Six protons and six neutrons in the 0f7/2 shell with an attraction in J = 7 pairs alone: bounds on the lowest T = 0 level

Six protons and six neutrons occupy one j = 7/2 orbit, a finite basis of 16 states. In MeV,
H = −n₇,
where n_J counts the pairs of angular momentum J = 0, …, 7 (isospin 1 for even J, 0 for odd). The lowest level thus has as many J = 7 pairs as its quantum numbers permit. Bound E, the lowest of the 30 levels with isospin T = 0 and any total spin I.

After allowing for any numerical error, bounds are rounded outwards (lower ones down, upper ones up). Gaps and percentages come from the printed numbers.

⟨H⟩ depends only on the mean n_J ≥ 0, so minimizing it under any conditions that every state obeys bounds E from below. There are 12·11/2 = 66 pairs, so E ≥ 66·(−1) = −66. Written as a sum over pairs, T² fixes Y = n₀ + n₂ + n₄ + n₆ at T(T + 1)/2 + 3·12·10/8 = 45. These sum rules give −21.00, at n₀ = 45 and n₇ = 21.

The square of the rank-k multipole operator (k = 1, …, 7) can't be negative. Recoupled into pairs, it is G_k = 12 + 2 Σ R_k(J) n_J ≥ 0, with R_k(J) = −8(−1)^J{7/2 7/2 J; 7/2 7/2 k} (a 6j symbol). The isovector one (k ≥ 1) is G′_k = 36 + 2 (Σ_(J even) − 3 Σ_(J odd)) R_k(J) n_J ≥ 0. The four holes form pairs too. In a channel of w = 2J + 1 (singlet) or 3(2J + 1) (triplet) states, reordering the operators counts h_J = n_J + w(1 − 2·12/16) ≥ 0 of them, so n₀ ≥ 3/2, n₁ ≥ 3/2, n₂ ≥ 15/2, n₃ ≥ 7/2, n₄ ≥ 27/2, n₅ ≥ 11/2, n₆ ≥ 39/2 and n₇ ≥ 15/2. The SO(5) quasi-spin Casimir gives n₀ = [(12 − v)(10 − v)/4 + t(t + 1)]/8 at seniority v and reduced isospin t. State counting allows (v, t) = (0, 0), (2, 1) and (4, 0), with n₀ = 15/4, 11/4 and 3/2, so n₀ ≤ 15/4.

Of these 23 inequalities the minimum violates 15. Each step imposes the violated one that raises the bound most. Only the closest runners-up are named, and bounds come from the unrounded minima.
1. Imposing n₅ ≥ 11/2 gives E ≥ −15.50, at n₀ = 45, n₅ = 11/2 and n₇ = 31/2. In its place, n₃ ≥ 7/2 would give −17.50, G′₁ (which was −152) would give −17.89 and n₁ ≥ 3/2 would give −19.50.
2. Imposing n₃ ≥ 7/2 gives E ≥ −12.00, at n₀ = 45, n₃ = 7/2, n₅ = 11/2 and n₇ = 12. In its place, n₁ ≥ 3/2 would give −14.00, G′₁ (which was −125) would give −15.04 and n₂ ≥ 15/2 would give no gain.
3. Imposing n₁ ≥ 3/2 gives E ≥ −10.50, at n₀ = 45, n₁ = 3/2, n₃ = 7/2, n₅ = 11/2 and n₇ = 21/2. In its place, n₂ ≥ 15/2 would give no gain.
4. Imposing n₂ ≥ 15/2 gains nothing, but moves the minimum to n₀ = 75/2, n₁ = 3/2, n₂ = 15/2, n₃ = 7/2, n₅ = 11/2 and n₇ = 21/2.
5. Imposing n₄ ≥ 27/2 gains nothing, but moves the minimum to n₀ = 24, n₁ = 3/2, n₂ = 15/2, n₃ = 7/2, n₄ = 27/2, n₅ = 11/2 and n₇ = 21/2.
6. Imposing n₆ ≥ 39/2 gains nothing, but moves the minimum to n₀ = 9/2, n₁ = 3/2, n₂ = 15/2, n₃ = 7/2, n₄ = 27/2, n₅ = 11/2, n₆ = 39/2 and n₇ = 21/2.
7. G₃ = 12 − (462 n₀ + 286 n₁ + 22 n₂ − 186 n₃ − 202 n₄ + 6 n₅ + 238 n₆ − 98 n₇)/231 is −8/11 there. Imposing G₃ ≥ 0 gains nothing, but moves the minimum to n₀ ≈ 4.12, n₁ = 3/2, n₂ ≈ 7.88, n₃ = 7/2, n₄ = 27/2, n₅ = 11/2, n₆ = 39/2 and n₇ = 21/2.
8. G₅ = 12 − (6006 n₀ + 286 n₁ − 3146 n₂ + 78 n₃ + 2678 n₄ − 2178 n₅ + 742 n₆ − 98 n₇)/3003 is −0.74 there. Imposing G₅ ≥ 0 gains nothing, but moves the minimum to n₀ ≈ 3.88, n₁ = 3/2, n₂ ≈ 8.12, n₃ = 7/2, n₄ = 27/2, n₅ = 11/2, n₆ = 39/2 and n₇ = 21/2.
9. G₇ = 12 − (12870 n₀ − 10010 n₁ + 6006 n₂ − 2730 n₃ + 910 n₄ − 210 n₅ + 30 n₆ − 2 n₇)/6435 is −1.3 there. Imposing G₇ ≥ 0 gains nothing, but moves the minimum to n₀ ≈ 2.63, n₁ = 3/2, n₂ ≈ 9.37, n₃ = 7/2, n₄ = 27/2, n₅ = 11/2, n₆ = 39/2 and n₇ = 21/2.
10. G′₁ = 36 − (126 n₀ − 354 n₁ + 102 n₂ − 234 n₃ + 46 n₄ − 18 n₅ − 42 n₆ + 294 n₇)/63 is −7.29 there. Imposing G′₁ ≥ 0 gains nothing, but moves the minimum to n₀ = 3/2, n₁ = 3/2, n₂ = 15/2, n₃ = 7/2, n₄ = 27/2, n₅ = 11/2, n₆ = 45/2 and n₇ = 21/2.
Now all 23 hold, and n₆ ≥ 39/2, G₃, G₅ and G₇ are no longer tight. The linear program's multipliers give a certificate, in which no term after the first is negative in this sector. Using Σ n_J = 66,
H = −10.5 + h₅ + h₃ + h₁ + (Y − 45) ≥ −10.5.
Leaving out one group at a time, the linear program falls to −11.03 without the hole pairs, and can spare seniority, the G′_k, the even-rank G_k or the odd-rank G_k.

Trial states in this sector bound E from above. The one of seniority 0, with n_J ≈ 3.75, 1.75, 7.64, 4.08, 13.75, 6.42, 19.86, 8.75, gives E ≤ −8.74. The best T = 0 vector in 72 determinants (30 ms), with n_J ≈ 1.50, 1.50, 7.50, 3.50, 13.50, 5.96, 22.50, 10.04, gives E ≤ −10.0384. The best vector's excess of 0.4616 MeV over −10.50 comes from the certificate's terms (multiplier times value in the unrounded state), led by 1·0.462 for h₅ (100%).

For O of the form a†a†a† (T1) or a†a†a (T2), the three-body terms of O†O + OO† ≥ 0 cancel, which leaves 37 matrix conditions on the n_J, of size ≤ 8. Step 10 violates four, above all T2 at rank 5/2 and isospin 3/2. That one implies 14 n₀ + 10 n₁ + 9 n₂ + 33 n₃ − n₄ + 70 n₅ + 22 n₆ − 107 n₇ ≥ 0, where step 10 has −38, and this cut alone gives −10.29. With all 37, a minimum (uncertified) has n_J ≈ 1.50, 1.52, 7.50, 3.53, 13.50, 5.90, 22.50, 10.05.
conditions | E ≥ | gap | time
sum rules | −21.00 | 851% | <1 ms
linear program | −10.50 | 36% | 3 ms
+ T1 | −10.50 | 36% | 30 ms
+ T2 | −10.0461 | 0.60% | 70 ms
Gaps to the upper bound are shares of the 1.2884 MeV of binding below −8.7500, the mean energy of all T = 0 states. So −10.0461 ≤ E ≤ −10.0384 MeV, with the lower bound from the T2 row, whose own certificate isn't printed.

For 12 nucleons, each isospin has its own value of Y, and so its own two lower bounds and upper bound:
T | levels | linear program | + T1, T2 | E ≤
0 | 30 | −10.50 | −10.05 | −10.03
1 | 34 | −9.50 | −9.50 | −9.23
2 | 8 | −7.50 | −7.50 | −7.49
This proves that T = 0 lies lowest, by at least 0.53 MeV.